Bounds on the spin states of a dimer of face-sharing t₂g ions with seven electrons

The cluster has six orbitals and seven electrons, with model parameters in eV:
- ion A: orbitals a, e and e′ at ε = 0, with e and e′ raised by 0.5; U = 3, J = 0.7
- ion B: orbitals a, e and e′ at ε = −1, with e and e′ raised by 0.5; U = 3, J = 0.7
Each atom has Σ εᵢnᵢ + U Σ nᵢ↑nᵢ↓, plus Kanamori's (U − 5J/2)nᵢnⱼ − 2J Sᵢ·Sⱼ + J(c†ᵢ↑c†ᵢ↓cⱼ↓cⱼ↑ + h.c.) for each pair of its orbitals. The hopping −t Σσ (c†ᵢσ cⱼσ + h.c.) has t = 0.8 for A(a)–B(a); t = −0.2 for A(e)–B(e) and A(e′)–B(e′).

E(S) is this finite model's lowest energy with total spin S, measured from 9.6 eV, the rounded minimum without hopping. Which spin is lowest, and how much of the Hilbert space does a proof need?

Bounds are rounded outwards (lower ones down, upper ones up, after a tiny safety margin that can shift even round values). Unless stated otherwise, differences and percentages come from the printed numbers, and those marked ≤ are rounded up.

Write n(s) for an atom with n electrons and spin s. The atomic multiplets used below are
- A: 2(1) at 1.4; 3(3/2) at 3.7; 3(1/2) at 5.640, 5.8 and 7.360; 4(1) at 9.9 and 10.4; 4(0) at 11.3
- B: 3(3/2) at 0.7; 3(1/2) at 2.640, 2.8 and 4.360; 4(1) at 5.9 and 6.4; 4(0) at 7.3 and 7.8; 5(1/2) at 12.5

Sort the states of spin S into classes by the multiplet on each atom. If a state's parts have lengths xₖ, then ⟨H⟩ ≥ Σ fₖxₖ² − 2Σ τₖₗxₖxₗ, where fₖ is class k's atomic energy and τₖₗ, for l < k, is the norm of the hopping between two classes. So this comparison matrix's lowest eigenvalue bounds E(S) from below. H also conserves the parity of the electron count in each of {A(a), B(a)}, {A(e), B(e)} and {A(e′), B(e′)}, so each parity sector can have its own matrix, and E(S) is at least the least of their bounds. Numerically a lowest state lies in (odd, even, even) for S = 1/2, 3/2 and 5/2. There the matrix has 36 classes for S = 1/2, 12 classes for S = 3/2 and two classes for S = 5/2, of which the table lists the main ones.

class | A B | f | τ to earlier rows, S = 1/2 | τ to earlier rows, S = 3/2 | τ to earlier rows, S = 5/2 | x² at the bound, S = 5/2 | true weight
1 | 3(3/2) 4(1) | 0 | – | – | – | 0.765 | 0.765
2 | 4(1) 3(3/2) | 1 | 0.267 to 1 | 0.533 to 1 | 0.800 to 1 | 0.235 | 0.235
3 | 3(3/2) 4(0) | 1.4 | no such state | – | no such state | – | –
4 | 3(1/2) 4(1) | 2.1 | 0.754 to 2 | 0.596 to 2 | no such state | – | –
5 | 4(0) 3(3/2) | 2.4 | no such state | 0.800 to 4 | no such state | – | –
6 | 3(1/2) 4(1) | 2.44 | 0.290 to 2 | 0.230 to 2, 0.178 to 5 | no such state | – | –
7 | 4(1) 3(1/2) | 3.1 | 0.754 to 1, 0.267 to 4, 0.0889 to 6 | 0.596 to 1, 0.800 to 3, 0.533 to 4, 0.178 to 6 | no such state | – | –
8 | 4(1) 3(1/2) | 3.44 | 0.290 to 1, 0.0889 to 4, 0.0838 to 6 | 0.230 to 1, 0.178 to 3, 0.178 to 4, 0.168 to 6 | no such state | – | –
9 | 3(1/2) 4(0) | 3.5 | 0.800 to 7, 0.218 to 8 | no such state | no such state | – | –
10 | 3(1/2) 4(0) | 3.84 | 0.267 to 7, 0.145 to 8 | no such state | no such state | – | –
11 | 3(1/2) 4(1) | 4.16 | 0.149 to 2, 0.0458 to 7, 0.163 to 8 | 0.118 to 2, 0.0915 to 5, 0.0915 to 7, 0.325 to 8 | no such state | – | –
12 | 2(1) 5(1/2) | 4.3 | 0.327 to 1, 0.100 to 4, 0.356 to 6, 0.245 to 9, 0.616 to 10, 0.183 to 11 | 0.258 to 1, 0.200 to 3, 0.200 to 4, 0.711 to 6, 0.366 to 11 | no such state | – | –
13 | 4(0) 3(1/2) | 4.5 | 0.800 to 4, 0.218 to 6, 0.800 to 9, 0.154 to 10, 0.112 to 11 | no such state | no such state | – | –
14 | 4(1) 3(1/2) | 5.16 | 0.149 to 1, 0.0458 to 4, 0.163 to 6, 0.112 to 9, 0.282 to 10, 0.316 to 11 | 0.118 to 1, 0.0915 to 3, 0.0915 to 4, 0.325 to 6, 0.632 to 11 | no such state | – | –

With their entries unrounded, the whole matrices' lowest eigenvalues are at least −0.3420, −0.4374 and −0.4434. Next, keep all states below a cut in f. Alone they give an upper bound. Keeping their coupling to the rest, whose own block is replaced by floors from its comparison matrix, gives a lower bound. For S = 5/2 the cuts keep 3, 6, 6 and 6 of 6 states. The last row is a verified diagonalization, and the others took 0.6 s in all.

method | E(1/2) | E(3/2) | E(5/2)
classes by charge alone | ≥ −1.268 | ≥ −1.053 | ≥ −0.444
classes by multiplet | ≥ −0.343 | ≥ −0.439 | ≥ −0.444
classes by multiplet and parity | ≥ −0.342 | ≥ −0.438 | ≥ −0.444
cut at 1 eV | [−0.342, 0.001] | [−0.438, 0.001] | [−0.444, 0.001]
cut at 3 eV | [−0.342, −0.089] | [−0.370, −0.260] | [−0.444, −0.443]
cut at 6 eV | [−0.294, −0.288] | [−0.368, −0.363] | [−0.444, −0.443]
cut at 10 eV | [−0.293, −0.291] | [−0.368, −0.367] | [−0.444, −0.443]
all states | [−0.2921, −0.2920] | [−0.3674, −0.3673] | [−0.4434, −0.4433]

For S = 5/2 the multiplet bound in the sector shown is tight to 10⁻⁶ eV before rounding. The ground state is a sextet, and the quartet is 75.9 to 76.1 meV higher. Given its upper bound, the rows down to classes by multiplet already exclude the other spins shown. Successive intervals from S = 1/2 are in the ratio 1 : 1.01, where a Heisenberg coupling gives 1 : 5/3 and pure double exchange gives equal ones.

With every hopping scaled, the bound by multiplet and parity and a numerical eigenvector give these brackets.

factor | E(1/2) | E(3/2) | E(5/2) | width/|E(5/2)|
0.25 | [−0.01939, −0.01919] | [−0.02707, −0.02668] | [−0.03852, −0.03851] | ≤0.03%
0.5 | [−0.0791, −0.0759] | [−0.1087, −0.1028] | [−0.14032, −0.14031] | ≤0.01%
1.5 | [−0.853, −0.622] | [−0.971, −0.727] | [−0.80001, −0.79999] | ≤0.01%
2 | [−1.674, −1.187] | [−1.646, −1.144] | [−1.17631, −1.17630] | ≤0.01%